From D towards DQG, one inequality at a time: ClBF, (7e, 6o)

The model geometry is Cs, with these bond lengths in Å: B–F 1.30; B–Cl 1.74. Angle: Cl–B–F 122°. H is the Coulomb Hamiltonian of 7 electrons in the 6 natural orbitals of a ²A′ CASSCF/cc-pVDZ solution, with 12 inner orbitals (10 a′, 2 a″) kept full. This finite model is defined by its integrals in double precision, and its lower bounds say nothing about the continuum.

Orbitals (Cs labels; main atomic weights; outer means beyond the valence shells):
1 (a′): F 2p
2 (a′): σ(B–F); F 2p 76%, B 2p 11%
3 (a″): F 2pπ
4 (a′): on B; B 2p 49%, B 2s 40%
5 (a″): partly outer F p
6 (a′): σ*(B–F); B 2p 33%, B 2s 16%, non-valence 32%

The determinant Φ with occupations |222100⟩ and unpaired spins up lies at −583.6628 hartree. E is H's lowest doublet eigenvalue, in millihartree (mEh) from there, and −E will be called the correlation energy. Starting from the D lower bound, how much does each short violated inequality of type Q or G buy?

Energy bounds are rounded outwards (lower ones down, upper ones up). The gaps and percentages that follow come from the printed numbers.

⟨H⟩ is linear in the one- and two-electron density matrices (the moments), so its minimum under conditions that every state obeys is a lower bound, here certified in interval arithmetic. The minimizing moments are called the optimum. With annihilators a, occupations n = a†a and their total N, ⟨B†B⟩ ≥ 0 for any linear combination B of monomials aa (D), a†a† (Q) or a†a (G). With S_z = S = 1/2, the sum rules are ⟨X(N↑ − 4)⟩ = ⟨X(N↓ − 3)⟩ = ⟨XS₊⟩ = 0 for X = 1 or a†a.

Full CI (108 ²A′ functions) gives a state Ψ with the leading weights |222100⟩ 0.980, |211111⟩ 0.0073, |220120⟩ 0.0049, |202102⟩ 0.0042, |121210⟩ 0.00086, |112201⟩ 0.00073 and occupations 1.998, 1.982, 1.981, 1.002, 0.019, 0.018. Ψ proves E ≤ −57.309 and is numerically exact, so a lower bound's gap to that is its own slack. D gives E ≥ −2466.8, a gap of 4204% of the correlation energy, and DQG gives E ≥ −58.286 (1.7%, in 0.2 s). Each step below finds a few monomials that expose a violation in the last optimum, imposes the condition on all their combinations (a small block of its matrix), and minimizes again. Progress is given as a share of the way from D to DQG. Moments are uncertified, and those of the D optimum include the occupations 0.406, 2.828, 0.011, 3.078, 0.004, 0.672.

Step 1. The optimum violates G on orbitals 2 [σ(B–F)] and 4 [on B]. For B = a†₄↑a₂↓, B†B = n₂↓(1−n₄↑) = n₂↓ − n₂↓n₄↑ has the rounded mean 0.000 in Ψ, but −2.737 in that optimum. Then E ≥ −2298.3, up by 168.5, and 7.0% of the way.

Step 2. The optimum violates G on orbitals 2 [σ(B–F)] and 4 [on B]. For B = a†₂↑a₄↓, B†B = (1−n₂↑)n₄↓ = n₄↓ − n₂↑n₄↓ has the mean 0.001 in Ψ, but −1.597 in that optimum. Then E ≥ −2253.6, up by 44.7, and 8.9% of the way.

Step 3. The optimum violates G on orbitals 3 [F 2pπ] and 4 [on B]. For B = a†₃↑a₄↓, B†B = (1−n₃↑)n₄↓ = n₄↓ − n₃↑n₄↓ has the mean 0.001 in Ψ, but −1.100 in that optimum. Then E ≥ −2137.8, up by 115.8, and 14% of the way.

Step 4. The optimum violates G on orbitals 2 [σ(B–F)] and 3 [F 2pπ]. Take B₁ = a†₃↑a₂↑ and B₂ = a†₂↓a₃↓.
rounded mean of | Ψ | after step 3
B₁†B₁ = n₂↑(1−n₃↑) = n₂↑ − n₂↑n₃↑ | 0.008 | −0.133
B₂†B₂ = (1−n₂↓)n₃↓ = n₃↓ − n₂↓n₃↓ | 0.008 | −0.266
B₁†B₂ = a†₂↑a₃↑a†₂↓a₃↓ = a†₂↑a†₂↓a₃↓a₃↑ | 0.001 | −1.094
The last column's −0.266 for B₂ is already impossible, and the cross term makes it worse. For B = B₁ + B₂, ⟨B†B⟩ = −0.133 − 0.266 − 2×1.094 = −2.587, against 0.018 in Ψ. Then E ≥ −2112.2, up by 25.6, and 15% of the way.

Step 5. The optimum violates G on orbitals 1 [F 2p], 2 [σ(B–F)] and 4 [on B]. Take B₁ = a†₄↑a₂↑ and B₂ = a†₁↑a₂↑.
rounded mean of | Ψ | after step 4
B₁†B₁ = n₂↑(1−n₄↑) = n₂↑ − n₂↑n₄↑ | 0.000 | −0.017
B₂†B₂ = (1−n₁↑)n₂↑ = n₂↑ − n₁↑n₂↑ | 0.000 | −0.194
B₁†B₂ = −n₂↑a†₁↑a₄↑ | 0.000 | 1.134
The last column's −0.194 for B₂ is already impossible, and the cross term makes it worse. For B = B₁ − B₂, ⟨B†B⟩ = −0.017 − 0.194 − 2×1.134 = −2.479, against 0.000 in Ψ. Then E ≥ −2057.6, up by 54.6, and 17% of the way.

Step 6. The optimum violates G on orbitals 2 [σ(B–F)] and 3 [F 2pπ]. For B = a†₃↑a₂↓, B†B = n₂↓(1−n₃↑) = n₂↓ − n₂↓n₃↑ has the mean 0.007 in Ψ, but −1.004 in that optimum. Then E ≥ −2023.0, up by 34.6, and 18% of the way.

Step 7. The optimum violates G on orbitals 2 [σ(B–F)], 3 [F 2pπ] and 4 [on B]. Take B₁ = a†₂↑a₃↑ and B₂ = a†₄↑a₃↑.
rounded mean of | Ψ | after step 6
B₁†B₁ = (1−n₂↑)n₃↑ = n₃↑ − n₂↑n₃↑ | 0.007 | −0.258
B₂†B₂ = n₃↑(1−n₄↑) = n₃↑ − n₃↑n₄↑ | 0.000 | −0.279
B₁†B₂ = −n₃↑a†₄↑a₂↑ | −0.001 | −1.124
The last column's −0.279 for B₂ is already impossible, and the cross term makes it worse. For B = B₁ + B₂, ⟨B†B⟩ = −0.258 − 0.279 − 2×1.124 = −2.785, against 0.005 in Ψ. Then E ≥ −1932.1, up by 90.9, and 22% of the way.

Step 8. The optimum violates Q on orbital 4 [on B]. For B = a†₄↑a†₄↓, B†B = (1−n₄↑)(1−n₄↓) = 1 − n₄↑ − n₄↓ + n₄↑n₄↓ has the rounded mean 0.000 in Ψ, but −0.900 in that optimum. Then E ≥ −1686.2, up by 245.9, and 32% of the way.

Step 9. The optimum violates G on orbitals 2 [σ(B–F)] and 3 [F 2pπ]. For B = a†₂↑a₃↓, B†B = (1−n₂↑)n₃↓ = n₃↓ − n₂↑n₃↓ has the mean 0.006 in Ψ, but −0.969 in that optimum. Then E ≥ −1671.9, up by 14.3, and 33% of the way.

Step 10. The optimum violates G on orbitals 1 [F 2p] and 2 [σ(B–F)]. Take B₁ = a†₁↑a₂↓ and B₂ = a†₂↑a₁↓.
rounded mean of | Ψ | after step 9
B₁†B₁ = (1−n₁↑)n₂↓ = n₂↓ − n₁↑n₂↓ | 0.000 | −0.220
B₂†B₂ = n₁↓(1−n₂↑) = n₁↓ − n₁↓n₂↑ | 0.008 | −0.295
B₁†B₂ = a†₂↓a₁↑a†₂↑a₁↓ = −a†₂↑a†₂↓a₁↓a₁↑ | −0.001 | 0.769
The last column's −0.295 for B₂ is already impossible, and the cross term makes it worse. For B = B₁ − B₂, ⟨B†B⟩ = −0.220 − 0.295 − 2×0.769 = −2.053, against 0.010 in Ψ. Then E ≥ −1639.2, up by 32.7, and 34% of the way.

Some later steps, taken in the same way:
step | type | the block's lowest eigenvalue | E ≥ | of the way | gap over −E
15 | G | −0.55 | −1480.2 | 41% | 2483%
20 | Q | −0.46 | −1317.5 | 48% | 2199%
30 | G | −0.37 | −1180.7 | 53% | 1960%
40 | G | −0.37 | −1119.9 | 56% | 1854%

At step 10, withdrawing the block of step 1, 2, 3, 4, 5, 6, 7, 8, 9 or 10 would cost under 0.1, 5.8, 8.2, 149.3, 70.2, 20.8, 78.8, 272.2, 20.1 or 32.7 mEh. After step 40, the whole matrices still have an eigenvalue of −0.73 in Q and −2.5 in G.